The magnetization curve of a spin-(1, ½) Heisenberg strip with two sites, one triangle and one square per cell

Each cell n ∈ ℤ has spins aₙ and bₙ of lengths 1 and ½ (ħ = 1), and

H = H₀ − h Sᶻ_total, with H₀ = Σₙ [2 (aₙ·bₙ + aₙ·aₙ₊₂) + aₙ·bₙ₊₁ + bₙ·aₙ₊₁].

Bound M, the ground state's Sᶻ per cell, for h ≥ 0.

Bounds on energies, M and h are rounded outwards (lower ones down, upper ones up). Widths come from the printed bounds.

Let e(h) be the ground-state energy per cell. At h = 7, the translates of

K = 2 a₁·b₁ + a₁·b₂ + b₂·a₃ + 2 a₁·a₃ − 4.25 aᶻ₁ − 2.75 aᶻ₃ − 5.75 bᶻ₁ − 1.25 bᶻ₂

add up to H. The cluster also holds a₂, which this operator leaves free but the sectors count. The lowest sectors of K begin at −8.1893 for total Sᶻ = 0 (26 states), −8.1893 for 1 (22), −8.1893 for 2 (13) and −8.185 for 3 (5). So e(7) ≥ −8.190.

Below, L ≤ e comes in the same way from clusters of up to nine spins, with optimized weights. These are separate certificates, which are not printed, and L(7) = −7.80601 improves on the bound from K. A matrix-product state with ⟨H₀⟩ ≤ ε and magnetization m (both rounded safely) gives e ≤ U = ε − hm, rounded up. Reversing all spins shows that M ≥ 0 for h > 0. A ground state at h is a trial state at h′, so (h′ − h)M ≤ U(h) − L(h′), and the best h′ on each side gives the last column. A cluster certificate proves M = 1.5 for h > 10.330.

h | ε | m | U | L | proved M
0 | −4.0968 | 0 | −4.0968 | −4.399 | within ±0.30
1 | −4.0313 | 0.1207 | −4.152 | −4.467 | 0 to 0.46
2 | −3.7669 | 0.2959 | −4.3587 | −4.687 | 0 to 0.61
3 | −3.3706 | 0.4557 | −4.7377 | −5.067 | 0.13 to 0.74
4 | −2.9328 | 0.5811 | −5.2572 | −5.57 | 0.28 to 0.85
5 | −2.3793 | 0.7041 | −5.8998 | −6.21 | 0.41 to 0.96
6 | −1.6964 | 0.8282 | −6.6656 | −6.984 | 0.54 to 1.06
7 | −0.852 | 0.958 | −7.558 | −7.80601 | 0.67 to 1.19
8 | 0.1408 | 1.0904 | −8.5824 | −8.778 | 0.79 to 1.26
9 | 1.2309 | 1.2187 | −9.7374 | −9.939 | 0.96 to 1.37
10 | 2.6843 | 1.3711 | −11.0267 | −11.1 | 1.12 to 1.48
11 | 4 | 1.5 | −12.5 | −12.5 | 1.5

The trial magnetization rises at every step of this grid until it saturates.

At h = 5, the rows 3 and 7 give (−5.067 + 5.8998)/2 ≤ M ≤ (−5.8998 + 7.80601)/2. That interval depends on the cluster (a run of sites in the order a₁, b₁, a₂, …) as follows. The row a₁…a₃ beats the −8.190 of K on the same cluster, because K has simple weights in place of the optimal ones.

best of up to three clusters of each length, by the sum of both L | L(3) | L(7) | M(5) | width, as a part of saturation | time
a₁…a₃ | −5.882 | −8.184 | 0.008 to 1.15 | 76% | 0.2 s
a₁…b₃ | −5.766 | −8.143 | 0.06 to 1.13 | 71% | 0.2 s
a₁…a₄ | −5.764 | −8.141 | 0.06 to 1.13 | 71% | 0.5 s
a₁…b₄ | −5.764 | −8.141 | 0.06 to 1.13 | 71% | 1 s
first table (up to 9 spins) | −5.067 | −7.80601 | 0.41 to 0.96 | 37% | 6 s

The rounded table can't prove an exactly flat plateau, but it limits how wide one can be. A state of magnetization M has ⟨H₀⟩ ≥ L + hM for every row of the first table. To be a ground state it must lie at or below every trial energy, which is possible only between the fields listed here for chosen values of M.

M | ⟨H₀⟩ ≥ | lowest h | highest h
0 | −4.399 | 0 | (−3.7669 + 4.399)/0.2959 ≤ 2.14
1/2 | −3.567 | (−3.567 + 4.0313)/(0.5 − 0.1207) ≥ 1.22 | (−1.6964 + 3.567)/(0.8282 − 0.5) ≤ 5.70
1 | −0.778 | (−0.778 + 2.3793)/(1 − 0.7041) ≥ 5.41 | (1.2309 + 0.778)/(1.2187 − 1) ≤ 9.19